A lower bound from overlapping impurity models for an acyclic C₁₃H₁₅ non-Kekulé triradical in the Hubbard model

The molecule is C₁₃H₁₅, with the SMILES [CH2]C(=C)C(=C)C(=C)C(=C)C=C([CH2])[CH2]. Its 13 carbons, numbered in that order, have one π orbital each, and the 12 bonds are 1–2–3, 4–5, 6–7, 8–9, 10–11–12, 2–4, 4–6, 6–8, 8–10 and 11–13. The Hamiltonian is H = −t Σ hᵢⱼ + U Σ nᵢ↑nᵢ↓, where hᵢⱼ = Σσ (c†ᵢσ cⱼσ + h.c.) hops along a bond. Here t = 1 and U = 1.5, so energies are in units of t.

We bound E₀, the lowest energy of this finite lattice model with 13 π electrons, by writing H as small impurity models plus free electrons.

Bounds are rounded outwards (lower ones down, upper ones up, after a tiny safety margin that can shift even round values). Gaps and their percentages come from the printed numbers.

The Hückel levels are ±2.250, ±1.882, ±1.491, ±0.943, ±0.531 and 0 (three times), so 13 free electrons leave an open shell, with three in the three orbitals at 0. The best determinant found gives −10.036 and a matrix-product state of bond dimension 320 gives E₀ ≤ −10.474. The difference, 0.438, serves as the correlation energy.

Let P be the spin-summed density matrix of free electrons at a temperature τ. For τ = 0.3, the best of seven tried for single atoms, the chemical potential is 0.00 and the occupations, each rounded from its full value, are over 1.99 (×2), 1.99, 1.92, 1.71, 1.00 (×3), 0.29, 0.08, 0.01 and under 0.01 (×2). In P, atom i is tied to just one other orbital, its bath fᵢ ∝ Σ Pᵢⱼcⱼ over j ≠ i. Since 1.5n↑n↓ = 0.75(n − 1)² + 0.75(n − 1), we take from H, for each atom, the two-orbital piece 0.75(nᵢ − 1)² − vΣσ(c†ᵢσfᵢσ + h.c.), with fᵢ normalized. What remains has no interaction, and the lowest energies of all the parts add up to a lower bound, although the fᵢ overlap. A piece's lowest energy is 0.375 − √(0.140625 + 4v²). Below, fᵢ is row i of 100P, rounded and without its smallest entries, for the first of the equivalent atoms; v is tuned; and the slack is the piece's mean in the symmetry-averaged trial state less its bound.

atoms | fᵢ ∝ | v | energy ≥ | slack
1, 3 | 63c₂ − 17c₅ − 8c₆ + 3c₉ | 0.17 | −0.1312 | 0.091
2 | 63c₁ + 63c₃ + 38c₄ − 8c₇ − 3c₈ | 0.93 | −1.5225 | 0.044
4 | 73c₅ + 43c₆ + 38c₂ − 8c₉ − 6c₁₀ | 0.53 | −0.7494 | 0.035
5 | 73c₄ − 22c₇ − 17c₁ − 17c₃ − 8c₈ | 0.26 | −0.2662 | 0.037
6 | 73c₇ + 43c₄ + 40c₈ − 8c₁ − 8c₃ − 5c₁₁ | 0.55 | −0.7872 | 0.036
7 | 73c₆ − 22c₅ − 19c₉ − 14c₁₀ − 8c₂ + 5c₁₂ + 5c₁₃ | 0.25 | −0.2501 | 0.040
8 | 67c₉ + 55c₁₀ + 40c₆ − 12c₁₂ − 12c₁₃ − 8c₅ − 3c₂ | 0.75 | −1.1712 | 0.038
9 | 67c₈ − 19c₇ − 12c₁₁ − 8c₄ + 3c₁ + 3c₃ | 0.19 | −0.1589 | 0.089
10 | 55c₈ + 49c₁₁ − 14c₇ − 6c₄ | 0.2 | −0.1733 | 0.116
11 | 60c₁₂ + 60c₁₃ + 49c₁₀ − 12c₉ − 5c₆ | 1 | −1.6599 | 0.040
12, 13 | 60c₁₁ − 12c₈ + 5c₇ | 0.15 | −0.1053 | 0.092

The 13 pieces add up to at least −7.2117. H's one-body matrix less theirs has eigenvalues e = ±1.07797, ±0.65957, ±0.29651, ±0.08605, ±0.00239 and 0 (three times), and the remainder is Σ e(n − 1) over those orbitals. With 13 electrons Σ e(n − 1) is at least −4.245, so E₀ ≥ −4.245 − 7.2117 = −11.4567. The 13 pieces' slacks add up to 0.841, which is 86% of the 0.9827 between this and the upper bound.

With P unrounded, τ sets how far the baths reach. A piece can also be a bond with its baths (orthogonalized to it and each other), any one-body terms and tuned shares of U. Each bound is found and verified in about 0.2 s for atoms and 0.7 s for bonds, and gaps are shares of the correlation energy.

τ | neighbours' share of Σ Pᵢⱼ², i ≠ j | E₀ ≥ from 13 atoms | gap | E₀ ≥ from 12 bonds | gap
0.1 | 90% | −11.495 | 233% | −10.719 | 56%
0.2 | 92% | −11.459 | 225% | −10.728 | 58%
0.3 | 94% | −11.444 | 221% | −10.729 | 58%
0.5 | 97% | −11.532 | 242% | −10.729 | 58%
0.7 | 99% | −11.647 | 268% | −10.749 | 63%
1 | 99% | −11.773 | 297% | −10.774 | 68%
2 | >99.9% | −11.920 | 330% | −10.823 | 80%

At τ = 0.1, the 16 connected triples with their baths (up to six orbitals, 26 s) give E₀ ≥ −10.563, a gap of 20%. Without baths, the bounds and gaps are −14.195 (850%) for atoms, −12.875 (548%) for bonds, −11.896 (325%) for triples and −10.837 (83%) for connected sets of four. At best, −10.563 ≤ E₀ ≤ −10.474. At other U, the best of those temperatures give:

U | best determinant | E₀ ≤ | τ | E₀ ≥ from atoms | gap | τ | E₀ ≥ from bonds | gap
0.5 | −12.772 | −12.826 | 0.1 | −13.162 | 622% | 0.1 | −12.891 | 120%
1 | −11.377 | −11.587 | 0.2 | −12.251 | 316% | 0.1 | −11.735 | 70%
2 | −8.822 | −9.483 | 0.3 | −10.720 | 187% | 0.5 | −9.808 | 49%
4 | −5.509 | −6.568 | 0.7 | −8.393 | 172% | 1 | −7.027 | 43%
8 | −2.937 | −3.785 | 2 | −5.405 | 191% | 2 | −4.190 | 48%